Consistent marginals for a spin-(½, 1, ½) Heisenberg strip with three sites, two squares and one hexagon per cell

Each cell n ∈ ℤ has spins aₙ, bₙ and cₙ of lengths ½, 1 and ½ (ħ = 1), and

H = Σₙ [aₙ·bₙ + aₙ·cₙ + cₙ·aₙ₊₂ + aₙ·aₙ₊₁ + bₙ·bₙ₊₁].

Bound the ground-state energy per cell, e, by requiring a cluster's density matrix to look translation invariant.

Gaps and percentages come from the printed, rounded numbers, unless stated otherwise.

On the consecutive sites b₁, c₁, a₂, b₂, c₂, a₃ (written b₁…a₃), sharing each term equally among its copies gives

K = a₂·b₂ + a₂·c₂ + c₁·a₃ + a₂·a₃ + b₁·b₂,

whose translates add up to H. The lowest sectors of K begin at −3.8814 for total spin 0 (6 multiplets), −3.376 for 1 (13) and −2.359 for 2 (11). So e ≥ −3.8814 (bounds are verified and rounded outwards). Averaged over translations, the true state has the same reduced density matrix (marginal) on b₁c₁a₂ and b₂c₂a₃, and minimizing ⟨K⟩ under that condition raises the bound to −3.7949. To see what matters, each row below requires one more operator to have the same mean on all its copies in the cluster. Each was picked for its gain and simplicity, from up to 13 tried at that step.

operator | copies' means in the previous optimal density matrix | e ≥ | part of the full gain so far
bₙ·cₙ | 0.16, 0.40 | −3.7949 | 100%

The multipliers of these conditions add terms that cancel between translates. Rounded, they give the certificate

K′ = a₂·b₂ + a₂·c₂ + c₁·a₃ + a₂·a₃ + b₁·b₂ − 0.75 b₁·c₁ + 0.75 b₂·c₂.

The lowest sectors of K′ begin at −3.794904 for total spin 0, −3.784 for 1 and −2.634 for 2. So e ≥ −3.7950. The last row's −3.7949 uses the multipliers before rounding, in a separate certificate.

On b₁…c₃, equal shares give −3.1768, and equal marginals on b₁…c₂ and b₂…c₃ give −3.0868.

operator | copies' means in the previous optimal density matrix | e ≥ | part of the full gain so far | lost if only this row is dropped (from unrounded values)
{aₙ₊₁·bₙ, bₙ·cₙ₊₁} (anticommutator) | −0.75, −0.42 | −3.1301 | 52% | 2%
bₙ·cₙ | 0.382, 0.408, 0.455 | −3.1184 | 65% | 15%
cₙ·bₙ₊₁ | −0.42, −0.57 | −3.1090 | 75% | 13%
aₙ·bₙ | −0.61, −0.50 | −3.1001 | 85% | 7%
(bₙ·cₙ)(bₙ₊₁·cₙ₊₁) | 0.209, 0.244 | −3.0978 | 88% | 4%
aₙ·cₙ | −0.388, −0.365 | −3.0965 | 89% | 7%
bₙ·aₙ₊₁ | 0.424, 0.394 | −3.0916 | 95% | 5%

Rounded, the multipliers of these conditions give

K″ = 0.36 a₂·b₂ + 0.64 a₃·b₃ + 0.12 a₂·c₂ + 0.88 a₃·c₃ + c₁·a₃ + a₂·a₃ + 0.5 b₁·b₂ + 0.5 b₂·b₃ − 0.1 {a₂·b₁, b₁·c₂} + 0.1 {a₃·b₂, b₂·c₃} + 0.04 b₁·c₁ − 0.26 b₂·c₂ + 0.22 b₃·c₃ + 0.16 c₁·b₂ − 0.16 c₂·b₃ − 0.16 (b₁·c₁)(b₂·c₂) + 0.16 (b₂·c₂)(b₃·c₃) + 0.3 b₁·a₂ − 0.3 b₂·a₃.

The lowest sectors of K″ begin at −3.094 for total spin ½, −3.092 for 3/2 and −3.09571 for 5/2. So e ≥ −3.0958. The last row's −3.0916 uses the multipliers before rounding, and the full −3.0868 uses all the conditions, in separate certificates.

Matrix-product states of bond dimension χ give e ≤ −2.606 (χ = 2), −2.779 (χ = 4), −2.855 (χ = 8), −2.880 (χ = 16) and −2.887 (χ = 32). The best product state found has −2.250, so the correlation energy is about 0.637. The table's three lower bounds impose no condition, equal means for the terms of H, and equal marginals. The gap from the third to −2.887 is given relative to the correlation energy.

best cluster tried of each length | states | no condition | terms of H | marginals | gap | time
b₁…a₃ | 144 | −3.8814 | −3.8814 | −3.7949 | 143% | 0.5 s
b₁…b₃ | 432 | −3.362 | −3.356 | −3.336 | 70% | 0.2 s
b₁…c₃ | 864 | −3.1768 | −3.133 | −3.0868 | 31% | 0.2 s
b₁…a₄ | 1728 | −3.130 | −3.074 | −3.014 | 20% | 0.7 s
b₁…b₄ | 5184 | −3.134 | −3.036 | −3.004 | 18% | 7 s

Hence −3.004 ≤ e ≤ −2.887. The lower bound comes from the marginals on b₁…b₄, by a separate certificate that is not printed. On b₁…b₄, operators outside H close 21% of the gap left at −3.036.

uncertified mean | optimum on 6 spins | on 10 | trial state
aₙ·bₙ | −0.359 | −0.573 | −0.598
aₙ·cₙ | −0.628 | −0.387 | −0.357
cₙ·aₙ₊₂ | −0.628 | −0.381 | −0.357
aₙ·aₙ₊₁ | −0.272 | −0.280 | −0.273
bₙ·bₙ₊₁ | −1.909 | −1.382 | −1.303
bₙ·cₙ | 0.296 | 0.421 | 0.421

The optimum has entropy under 0.01 bits on b₁…a₃ but 3.13 on b₁c₁a₂, a drop that no translation-invariant state can have. On b₁…b₄ the drop is 1.2 bits.